Testing the textbook uncertainty estimate for a Coulomb potential with a 1/r⁴ core in three dimensions

(a) A particle in three dimensions has H = −∇² + V with V = 2/r⁴ − 4/r (ħ²/2m = 1). E₀ is its lowest energy. The kinetic energy here is at least (9/4)/⟨r²⟩. Let C be the minimum over s > 0 of F = 9/(4s²) + V(s). Prove or refute the claim E₀ ≥ C.
(b) As in (a), with V = 2/r⁴ − 12/r.
(c) As in (a), with V = 2/r⁴ − 36/r.

Bounds, including those on C, are rounded outwards (lower ones down, upper ones up). Gaps and percentages come from the rounded numbers as printed.

(a) The ground state has no node, so work among radial states. Here ∇²ψ = ψ″ + 2ψ′/r, with weight r².

Jensen's inequality would settle it if V were convex in r², but −4/r is concave in it. Here F = −4/s + 9/(4s²) + 2/s⁴, and
  s⁴(F + 66/49) = 66s⁴/49 − 4s³ + 9s²/4 + 2 = (s − 7/4)²(66s²/49 + 5s/7 + 5/8) + 11/128 ≥ 0
while F(5/3) = −12/5 + 81/100 + 162/625 = −3327/2500 < −1.330. So C is at most that, and at least −66/49 > −1.347.

For real W(r), integrating ‖ψ′ + Wψ‖² by parts gives H = A†A + U, with A = d/dr + W and U = V + div W − W², where div W = W′ + 2W/r (it is enough to treat ψ that vanish near r = 0). As A†A ≥ 0, E₀ ≥ inf U, and a number lies under U if the difference can be written with no negative term. With W = b + a/r², U = −b² + (2b − 4)/r − 2ab/r² + (2 − a²)/r⁴, and inf U is largest near a = −1.41 and b = 0.835. For W = 4/5 − 7/(5r²),
  div W = 8/(5r) and W² = 16/25 − 56/(25r²) + 49/(25r⁴)
  U = −16/25 − 12/(5r) + 56/(25r²) + 1/(25r⁴)
  r⁴(U + 13/10) = 33r⁴/50 − 12r³/5 + 56r²/25 + 1/25 = (33/50)r²(r − 20/11)² + 16r²/275 + 1/25 ≥ 0
so E₀ ≥ −13/10 = −1.3. That exceeds C, so the claim is true here.

Upper bound. The mean energy of any trial state is at least E₀. Take ψ = φ = r^(5/2) e^(−3r/2), so that ψ′/φ = 5/(2r) − 3/2. Averaging over the normalized φ², ⟨rⁿ⁺¹⟩/⟨rⁿ⟩ = (n + 8)/3, so ⟨1/r⁴⟩ = 27/280, ⟨1/r²⟩ = 3/14 and ⟨1/r⟩ = 3/7. Then
  kinetic = ⟨9/4 − 15/(2r) + 25/(4r²)⟩ = 9/4 − 45/14 + 75/56 = 3/8
  potential = ⟨−4/r + 2/r⁴⟩ = −12/7 + 27/140 = −213/140
and E₀ ≤ 3/8 − 213/140 = −321/280 < −1.146.

So −1.300 ≤ E₀ ≤ −1.146, a gap of 13% of the binding energy. Numerically (uncertified) E₀ ≈ −1.1687. On the same scale the lower bound misses it by 11%, and the upper by 1.9%. C ≈ −1.3379 lies below the numerical E₀ by 14% of that scale.

(b) Jensen's inequality would settle it if V were convex in r², but −12/r is concave in it. Here F = −12/s + 9/(4s²) + 2/s⁴, and
  s⁴(F + 194/25) = 194s⁴/25 − 12s³ + 9s²/4 + 2 = (194/25)(s² − 75s/97 − 1/4)² + (150/101)(s − 101/100)² + 5561s²/979700 ≥ 0
while F(1) = −12 + 9/4 + 2 = −31/4 = −7.75. So C is at most that, and at least −194/25 = −7.76.

With W = b + a/r², U = −b² + (2b − 12)/r − 2ab/r² + (2 − a²)/r⁴, and inf U is largest near a = −1.41 and b = 1.80. For W = 7/4 − 5/(4r²),
  div W = 7/(2r) and W² = 49/16 − 35/(8r²) + 25/(16r⁴)
  U = −49/16 − 17/(2r) + 35/(8r²) + 7/(16r⁴)
  r⁴(U + 775/112) = 27r⁴/7 − 17r³/2 + 35r²/8 + 7/16 = (r − 7/6)²(27r²/7 + r/2 + 7/24) + 35/864 ≥ 0
so E₀ ≥ −775/112 > −6.920. That exceeds C, so the claim is true here.

Upper bound. Take ψ = φ = r⁴ e^(−4r), so that ψ′/φ = 4/r − 4. Averaging over the normalized φ², ⟨rⁿ⁺¹⟩/⟨rⁿ⟩ = (n + 11)/8, so ⟨1/r⁴⟩ = 256/315, ⟨1/r²⟩ = 32/45 and ⟨1/r⟩ = 4/5. Then
  kinetic = ⟨16 − 32/r + 16/r²⟩ = 16 − 128/5 + 512/45 = 16/9
  potential = ⟨−12/r + 2/r⁴⟩ = −48/5 + 512/315 = −2512/315
and E₀ ≤ 16/9 − 2512/315 = −1952/315 < −6.196.

So −6.920 ≤ E₀ ≤ −6.196, a gap of 18% of the zero-point energy (4.04). Numerically (uncertified) E₀ ≈ −6.2585. On the same scale the lower bound misses it by 16%, and the upper by 1.5%. C ≈ −7.7544 lies below the numerical E₀ by 37% of that scale.

(c) Jensen's inequality would settle it if V were convex in r², but −36/r is concave in it. Here F = −36/s + 9/(4s²) + 2/s⁴, and
  s⁴(F + 6570/169) = 6570s⁴/169 − 36s³ + 9s²/4 + 2 = (s − 13/20)²(6570s²/169 + 189s/13 + 189/40) + 59/16000 ≥ 0
while F(2/3) = −54 + 81/16 + 81/8 = −621/16 < −38.81. So C is at most that, and at least −6570/169 > −38.88.

With W = b + a/r², U = −b² + (2b − 36)/r − 2ab/r² + (2 − a²)/r⁴, and inf U is largest near a = −1.41 and b = 3.80. For W = 4 − 4/(3r²),
  div W = 8/r and W² = 16 − 32/(3r²) + 16/(9r⁴)
  U = −16 − 28/r + 32/(3r²) + 2/(9r⁴)
  r⁴(U + 407/12) = 215r⁴/12 − 28r³ + 32r²/3 + 2/9 = (r − 4/5)²(215r²/12 + 2r/3 + 4/15) + 58/1125 ≥ 0
so E₀ ≥ −407/12 > −33.92. That exceeds C, so the claim is true here.

Upper bound. Take ψ = φ = r⁵ e^(−15r/2), so that ψ′/φ = 5/r − 15/2. Averaging over the normalized φ², ⟨rⁿ⁺¹⟩/⟨rⁿ⟩ = (n + 13)/15, so ⟨1/r⁴⟩ = 375/88, ⟨1/r²⟩ = 75/44 and ⟨1/r⟩ = 5/4. Then
  kinetic = ⟨225/4 − 75/r + 25/r²⟩ = 225/4 − 375/4 + 1875/44 = 225/44
  potential = ⟨−36/r + 2/r⁴⟩ = −45 + 375/44 = −1605/44
and E₀ ≤ 225/44 − 1605/44 = −345/11 < −31.36.

So −33.92 ≤ E₀ ≤ −31.36, a gap of 20% of the zero-point energy (13.1). Numerically (uncertified) E₀ ≈ −31.493. On the same scale the lower bound misses it by 19%, and the upper by 1.0%. C ≈ −38.855 lies below the numerical E₀ by 56% of that scale.